Extinction rate of a population with threshold infection, pair reproduction and death by crowding

Each site of an infinite chain is empty (0) or holds a particle (1). Strings of adjacent sites change as follows:
1 → 0 at rate 1
100 → 110, 001 → 011 and 101 → 111 at rate 0.25 each
110 → 111 and 011 → 111 at rate 1 each
111 → 101 at rate 1.5
Bound the gap α above the empty state: the supremum of the rates at which the mean particle number decays exponentially from every finite start.

Bounds are rounded outwards (lower ones down, upper ones up). The percentage width comes from the printed bounds.

Let [w] count the occurrences of a pattern w, with * for any site, and let a prime denote the expected rate of change. Empty sites can be eliminated, as in [10] = [1] − [11]. Then
[1]′ = −0.5[1] + 1.5[11] − 0.25[1*1] − 3.25[111]
[11]′ = 0.5[1] − 0.5[11] − 5[111] + [1*11] + [11*1] − 2[1111]
[1*1]′ = 2.5[11] − 2[1*1] − 2.5[111] + 0.5[1**1] − 0.5[1*11] − 0.5[11*1] − 2.5[1111] + [1**11] − [1*111] + [11**1] − [111*1]
[111]′ = 2.5[11] + 0.25[1*1] − 7.25[111] + [1*11] + [11*1] − 5[1111] + 2[11*11] − 2[11111]

Lower bounds. These equations need not close. It is enough to find a combination F, at least a multiple of the particle number, with F′ ≤ −γF in every finite configuration; then α ≥ γ.
- F = [1] has F′ = −0.5[1] + 1.5[11] − 0.25[1*1] − 3.25[111]. On the configurations 1, 11, 101, 111, 1001, 1011, 1101, 1111, −F′/F is 0.50, −0.25, 0.63, 0.67, 0.50, 0.08, 0.08, 1.13. In general −F′ + 0.25F = 0.75[010] + 0.25[101] + 2.75[111] ≥ 0, which does not show decay.
- F = 2[1] − [11] = [1] + [01] has F′ = −1.5[1] + 3.5[11] − 0.5[1*1] − 1.5[111] − [1*11] − [11*1] + 2[1111]. On the configurations 1, 11, 101, 111, 1001, 1011, 1101, 1111, −F′/F is 0.75, −0.17, 0.88, −0.13, 0.75, 0.50, 0.50, −0.10. In general −F′ + 0.17F = 0.005[1] + 2.335[101] + 0.165[111] + [0010] + 0.835[0100] + 0.165[1101] ≥ 0, which does not show decay.
- F = 50[1] + 16[11] − 10[1*1] − 19[111] = 37[1] + 3[01] + 10[001] + 29[011] has F′ = −17[1] − 5.5[11] + 2.75[1*1] − 79.75[111] − 5[1**1] + 2[1*11] + 2[11*1] + 88[1111] − 10[1**11] + 10[1*111] − 10[11**1] − 38[11*11] + 10[111*1] + 38[11111]. On the configurations 1, 11, 101, 111, 1001, 1011, 1101, 1111, −F′/F is 0.34, 0.34, 0.35, 0.91, 0.39, 0.36, 0.36, 0.80. In general −F′ − 0.33F = 0.29[1] + 0.21[01] + 0.43[011] + 0.55[101] + 87[0111] + 5[1001] + 3[1011] + 3[1101] + 10[10011] + 10[11001] + 58[11011] ≥ 0, so α ≥ 0.33.

Upper bounds. Ending the process once its particles span more than 3 sites only speeds the decay. The shapes 1, 11, 101, 111 then have the generator G = [[−1.5,0.5,0,0], [2,−4.5,0,2.5], [2,0,−2.75,0.25], [0,2,2.5,−7]]. The vector f = (15, 17, 18, 13) has −Gf = (14, 14, 16.25, 12) ≤ 0.934f, so α ≤ 0.934. Widths 2, 4, 6, 9, 12 with f optimized give 1.20, 0.758, 0.589, 0.512, 0.4939 (the last in 4 s).

An F with F′ ≥ −γF likewise gives α ≤ γ. Linear programs over the patterns up to each length, verified in integers, give:
length | α ≥ | α ≤ | seconds
1 | fails (≈ −0.25) | 2.50 | 0.2
2 | fails (≈ −0.16) | 0.942 | 0.2
3 | 0.341 | 0.720 | 0.2
4 | 0.470 | 0.621 | 0.2
5 | 0.481 | 0.561 | 0.3
6 | 0.4870 | 0.529 | 0.7
8 | 0.4885 | 0.502 | 11

So 0.4885 ≤ α ≤ 0.4939, a width of 1.1% of the upper bound. Of the lengths tried, 3 is the first to prove exponential extinction.